Proving Temple's hypothesis for ¹A′, ³A′ and ³A″ in BeHeH⁵⁺ (equilateral triangle, R = 1 bohr)

Two electrons move in the continuum around fixed nuclei: Be, He and H form an equilateral triangle of side R, where R = 1. In atomic units Ĥ = h₁ + h₂ + 1/r₁₂, with h = −∇²/2 − 4/r_Be − 2/r_He − 1/r_H. Energies omit the nuclear repulsion, 2/1 + 4/1 + 8/1 = 14. The point group is Cs, with Be at (0.38, 0, 0), He at (−0.57, 0.33, 0) and H at (−0.38, −0.65, 0). In each of the sectors ¹A′ (totally symmetric), ³A′ and ³A″ (transforming like z), the levels are E₀ ≤ E₁ ≤ …, with each multiplet counted once. How much repulsion must a bound on E₁ keep for Temple's inequality to bound E₀?

Bounds are rounded outwards (lower ones and ρ down, upper ones up). Gaps and widths come from the printed numbers, and the gaps are rounded up.

For a normalized ψ of K symmetrized correlated Gaussians, λ = ⟨Ĥ⟩ is an upper bound and r = (Ĥ − λ)ψ is the residual. If λ < ρ ≤ E₁, then (Ĥ − E₀)(Ĥ − ρ) ≥ 0, which gives Temple's E₀ ≥ λ − ‖r‖²/(ρ − λ). Even with half its kinetic energy, h is certified to stay above −21. So with T the electrons' kinetic energy and any s > 0, Ĥ + c ≥ (T + s)/2 for c = 42 + s/2. Dividing the product by Ĥ + c discounts the residual's short wavelengths, and gives the weighted bound E₀ ≥ λ − μ(ρ + c)/(ρ − λ) for a certified μ ≥ 2⟨r|(T + s)⁻¹|r⟩. Both norms are rounded up far enough to cover the rounding of λ.

The states of h below −1.14 are counted by the eigenvalues above 1 of its Birman–Schwinger kernel. Expanding that in 1950 Sturmians, with a bound on the rest, shows that eigenvalue number 31 is at most 0.964, so there are only 30: 20×a′ + 10×a″. Gaussian orbitals |i⟩ approximate those, and 6×a′ + 3×a″ more, marked °, allow for correlation. Bounds on their residuals prove h ≥ Σ eᵢ|i⟩⟨i| − 1.14(1 − P), where P projects on all 39. These are the main ones used below, with their radius about the centre of charge, their mean inverse distance from each kind of centre (which shows where they sit) and their e:

orbital | √⟨r²⟩ | ⟨1/r_Be⟩ | ⟨1/r_He⟩ | ⟨1/r_H⟩ | e
1a′ | 0.548 | 3.93 | 1.07 | 1.04 | −11.083
2a′ | 0.850 | 1.33 | 2.24 | 1.16 | −6.449
3a′ | 1.03 | 1.15 | 1.04 | 1.50 | −4.903
1a″ | 1.09 | 1.17 | 0.93 | 0.88 | −4.444
4a′ | 1.5 | 1.14 | 0.67 | 0.67 | −3.813
5a′ | 1.4 | 0.95 | 1.03 | 0.83 | −3.072
6a′ | 1.6 | 0.79 | 0.82 | 0.87 | −2.877
2a″ | 1.7 | 0.75 | 0.77 | 0.66 | −2.676
7a′ | 1.9 | 0.69 | 0.78 | 0.59 | −2.663
3a″ | 1.8 | 0.67 | 0.63 | 0.69 | −2.498
9a′ | 2.3 | 0.59 | 0.54 | 0.65 | −2.318
4a″ | 2.4 | 0.59 | 0.52 | 0.50 | −2.203
7a″ | 3.2 | 0.42 | 0.42 | 0.39 | −1.504
19a′ | 4.0 | 0.36 | 0.33 | 0.38 | −1.354
11a″° | 1.8 | 1.22 | 1.20 | 0.82 | −0.441
24a′° | 1.7 | 1.75 | 1.23 | 1.07 | −0.250
25a′° | 1.9 | 1.48 | 1.18 | 0.98 | −0.202

Without repulsion a configuration has its bare energy, the sum of its e. A state with an electron outside P is only known to lie above −11.083 − 1.14 = −12.223, a ceiling on every bound from these orbitals. Bazley's projection restores part of the repulsion: by Cauchy–Schwarz, 1/r₁₂ is at least the operator that is (Q r₁₂ Q)⁻¹ on a set Q of configurations and 0 elsewhere, so that replacement lowers every level. A bound is set either by an eigenvalue of the matrix inside Q or by something left outside. Q starts from the lowest two configurations. Each later step adds the lowest one outside if that holds the bound down, and otherwise the one that gains most at that step. The first few give a certificate: with their bare energies D on a diagonal and a rounded matrix M ≥ Q r₁₂ Q, completing squares in D + M⁻¹ − x leaves as many negative ones as there are eigenvalues below x. That is done with the exact M⁻¹ and shown rounded, without terms under 0.0005, and rounding M and x can leave it a little below the table's row for the same configurations. The conclusions use each table's last row, and not these short certificates. Each table also shows how far below λ the two bounds on E₀ fall with that ρ, rounded up.

¹A′ has 26·27/2 (a′⊗a′) + 13·14/2 (a″⊗a″) = 442 configurations. With K = 256 (44 s), λ = −19.8708726, ‖r‖² = 1.03, s = 10, c = 47 and μ = 4.64×10⁻⁶.

added to Q | its bare energy | ρ set by | ρ | ρ − λ | Temple gap | weighted gap
nothing |  | 1a′ 2a′ | −17.532 | 2.3388726 | 0.441 | 0.0000585
(1a′)² | −11.083 − 11.083 = −22.166 | 1a′ 2a′ | −17.532 | 2.3388726 | 0.441 | 0.0000585
1a′ 2a′ | −11.083 − 6.449 = −17.532 | Q's matrix | −16.482 | 3.3888726 | 0.304 | 0.0000418
1a′ 6a′ | −11.083 − 2.877 = −13.960 | Q's matrix | −16.464 | 3.4068726 | 0.303 | 0.0000416
1a′ 24a′° | −11.083 − 0.250 = −11.333 | Q's matrix | −16.450 | 3.4208726 | 0.302 | 0.0000415
1a′ 5a′ | −11.083 − 3.072 = −14.155 | Q's matrix | −16.437 | 3.4338726 | 0.300 | 0.0000413
1a′ 7a′ | −11.083 − 2.663 = −13.746 | Q's matrix | −16.424 | 3.4468726 | 0.299 | 0.0000412
all 442 |  | Q's matrix | −16.303 | 3.5678726 | 0.289 | 0.0000400

Dropping the repulsion already gives ρ > λ. For the first three, with x = −16.466:

rows of M | rows of M⁻¹, to four decimals | diagonal of D + M⁻¹ − x
0.561  −0.135  −0.027 | 1.8475  0.2589  0.0559 | −3.8525
−0.135  1.001  −0.175 | 0.2589  1.0536  0.1123 | −0.0124
−0.027  −0.175  1.704 | 0.0559  0.1123  0.5993 | 3.1053

The quadratic form is about −3.852(v₁ − 0.067v₂ − 0.015v₃)² + 3.106(v₃ + 0.037v₂)² + 0.0006v₂². Outside Q nothing is below 1a′ 3a′ at −15.986, so E₁ ≥ −16.466, against the table's −16.464.

³A′ has 26·25/2 (a′⊗a′) + 13·12/2 (a″⊗a″) = 403 configurations. With K = 256 (46 s), λ = −16.518231, ‖r‖² = 1.08, s = 10, c = 47 and μ = 1.77×10⁻⁵.

added to Q | its bare energy | ρ set by | ρ | ρ − λ | Temple gap | weighted gap
nothing |  | 1a′ 3a′ | −15.986 | 0.532231 | 2.03 | 0.001032
1a′ 2a′ | −11.083 − 6.449 = −17.532 | 1a′ 3a′ | −15.986 | 0.532231 | 2.03 | 0.001032
1a′ 3a′ | −11.083 − 4.903 = −15.986 | Q's matrix | −15.108 | 1.410231 | 0.766 | 0.000401
1a′ 9a′ | −11.083 − 2.318 = −13.401 | Q's matrix | −15.090 | 1.428231 | 0.757 | 0.000396
1a′ 25a′° | −11.083 − 0.202 = −11.285 | Q's matrix | −15.081 | 1.437231 | 0.752 | 0.000394
1a′ 19a′ | −11.083 − 1.354 = −12.437 | Q's matrix | −15.071 | 1.447231 | 0.747 | 0.000391
3a′ 4a′ | −4.903 − 3.813 = −8.716 | Q's matrix | −15.063 | 1.455231 | 0.743 | 0.000389
all 403 |  | Q's matrix | −15.014 | 1.504231 | 0.718 | 0.000377

Dropping the repulsion already gives ρ > λ. For the first three, with x = −15.091:

rows of M | rows of M⁻¹, to four decimals | diagonal of D + M⁻¹ − x
1.112  −0.002  0.008 | 0.8993  0.0009  −0.0032 | −1.5417
−0.002  1.140  −0.257 | 0.0009  0.9009  0.1052 | 0.0059
0.008  −0.257  2.201 | −0.0032  0.1052  0.4666 | 2.1566

The quadratic form is about 2.157(v₃ − 0.001v₁ + 0.049v₂)² − 1.542(v₁ − 0.001v₂)² + 0.0008v₂². Outside Q nothing is below 1a′ 4a′ at −14.896, so E₁ ≥ −15.091, against the table's −15.090.

³A″ has 26·13 (a′⊗a″) = 338 configurations. With K = 256 (67 s), λ = −14.530823, ‖r‖² = 1.16, s = 10, c = 47 and μ = 2.89×10⁻⁵.

added to Q | its bare energy | ρ set by | ρ | ρ − λ | Temple gap | weighted gap
nothing |  | 1a′ 2a″ | −13.759 | 0.771823 | 1.51 | 0.001245
1a′ 1a″ | −11.083 − 4.444 = −15.527 | 1a′ 2a″ | −13.759 | 0.771823 | 1.51 | 0.001245
1a′ 2a″ | −11.083 − 2.676 = −13.759 | 1a′ 3a″ | −13.581 | 0.949823 | 1.23 | 0.001017
1a′ 3a″ | −11.083 − 2.498 = −13.581 | 1a′ 4a″ | −13.286 | 1.244823 | 0.932 | 0.000783
1a′ 4a″ | −11.083 − 2.203 = −13.286 | Q's matrix | −13.148 | 1.382823 | 0.839 | 0.000708
1a′ 7a″ | −11.083 − 1.504 = −12.587 | Q's matrix | −13.135 | 1.395823 | 0.832 | 0.000702
1a′ 11a″° | −11.083 − 0.441 = −11.524 | Q's matrix | −13.119 | 1.411823 | 0.822 | 0.000694
all 338 |  | Q's matrix | −13.096 | 1.434823 | 0.809 | 0.000683

Dropping the repulsion already gives ρ > λ. For the first three, with x = −13.149:

rows of M | rows of M⁻¹, to four decimals | diagonal of D + M⁻¹ − x
1.144  −0.144  −0.028 | 0.8841  0.0764  0.0139 | −1.4939
−0.144  1.665  0.004 | 0.0764  0.6072  −0.0002 | −0.0028
−0.028  0.004  1.754 | 0.0139  −0.0002  0.5703 | 0.1383

The quadratic form is about −1.494(v₁ − 0.051v₂ − 0.009v₃)² + 0.138(v₃ + 0.004v₂)² + 0.0011v₂². Outside Q nothing is below 1a′ 4a″ at −13.286, so E₁ ≥ −13.286.

Below, E₀ is enclosed by λ and the smallest gap. Separate Ritz calculations bound E₁ from above. The width of E₀'s enclosure is given relative to the ionization energy (the ion's ground energy, from a separate trial function, less this level's upper bound: −11.076 + 19.870 = 8.794 for ¹A′, −11.076 + 16.518 = 5.442 for ³A′, −11.076 + 14.530 = 3.454 for ³A″).

sector | leading configurations of E₀ → E₁ (uncertified) | E₀ | width | E₁ | E₁ − E₀
¹A′ | (1a′)² (97%) → 1a′ 2a′ (96%) | [−19.8709126, −19.8708726] | 0.00045% | [−16.303, −16.216] | [3.567, 3.655]
³A′ | 1a′ 2a′ (over 99%) → 1a′ 3a′ (98%) | [−16.518608, −16.518231] | 0.0069% | [−15.014, −14.983] | [1.504, 1.536]
³A″ | 1a′ 1a″ (98%) → 1a′ 2a″ (95%) | [−14.531506, −14.530823] | 0.020% | [−13.096, −13.064] | [1.434, 1.468]

The second Ritz value of ψ's Gaussians, −16.211 in ¹A′, −14.941 in ³A′ and −13.010 in ³A″, is above E₁ and would be a false ρ. The lowest triplet is ³A′, as the same methods give ³A″ ≥ −14.531506.